Is there a bond in the 4fδ state of BeLi⁶⁺?

An electron in ℝ³ has H = −½Δ − 4/r_A − 3/r_B in atomic units, with A and B fixed R apart. In ξ = (r_A+r_B)/R and η = (r_B−r_A)/R, the level that becomes 4f in the united atom, 4fδ, has axial angular momentum m = 2, no node in ξ and one node in η. With its energy E(R), does W = E + 12/R have a well, or dip under its limit at infinite R?

Bounds are rounded outwards (lower ones down, upper ones up), with distances after "good to" rounded up. The percentage and the limit on t come from the printed numbers, and are rounded down.

3dδ and 4fδ never cross, so at large R they end at −8/9 (n = 3 on A) and −1/2 (n = 3 on B) (in a tie B's state is lower, as it feels the larger neighbour), 4fδ with parabolic numbers n₁ = 0, n₂ = 0. There W ≈ −1/2 + 8/R + 16/R³ (uncertified), which repels at long range through the charges 4 and 2 of the fragments.

With E = −2p²/R², 2r_Ar_B(H−E) is the sum of X = −∂(ξ²−1)∂ + 4/(ξ²−1) + p²(ξ²−1) − 7Rξ on ξ > 1 and Y = −∂(1−η²)∂ + 4/(1−η²) + p²(1−η²) − Rη on |η| < 1. X's lowest eigenvalue α and Y's second β grow with p and cancel at the level, so 4fδ lies above a trial energy exactly when α + β > 0 there. On Laguerre and Legendre series, X and Y are diagonal plus a sum of squares. Dropping the squares beyond a cut gives exact floors under α and β, and zeroing the coefficients beyond it gives ceilings. At R = 64, cuts at N Laguerre and L Legendre terms give:
N | L | W ≥ | W ≤ | above −1/2?
2 | 11 | −1.371 | −0.328 | undecided
2 | 13 | −0.902 | −0.356 | undecided
2 | 15 | −0.488 | −0.369 | yes
2 | 17 | −0.466 | −0.373 | yes
2 | 19 | −0.396 | −0.374 | yes
2 | 21 | −0.376 | −0.374 | yes

By the virial theorem the product RE falls as R grows, with slope −⟨−½Δ⟩. So a floor under E at R keeps W ≥ −1/2 inwards as far as (RE + 12)/(−1/2). From R = 80:
E(80) ≥ −0.55, so RW ≥ 80×(−0.55) + 12 = −32, good to 64.
E(64) ≥ −0.563, so RW ≥ 64×(−0.563) + 12 = −24.032, good to 49.
E(49) ≥ −0.582, so RW ≥ 49×(−0.582) + 12 = −16.518, good to 34.
E(34) ≥ −0.618, so RW ≥ 34×(−0.618) + 12 = −9.012, good to 19.
E(19) ≥ −0.71, so RW ≥ 19×(−0.71) + 12 = −1.49, good to 3.
E(3) ≥ −1.43, so RW ≥ 3×(−1.43) + 12 = 7.71, which isn't negative.
These 6 steps (60 ms) prove W ≥ −1/2 for all R ≤ 80. They exclude neither a well above −1/2 nor one beyond 80. The 8/R alone would allow steps of 8/(1/2) ≈ 16; the first is 16, and the shortest but the last 15.

At R = 64, E ≤ −0.5624 lies at least 0.0624 under −1/2, which is at least 33.2% of the repulsion 12/64. Multiplying both charges by t and dividing R by t multiplies E by t² and the repulsion by t³, so 4fδ would dip under its limit for t < 0.332.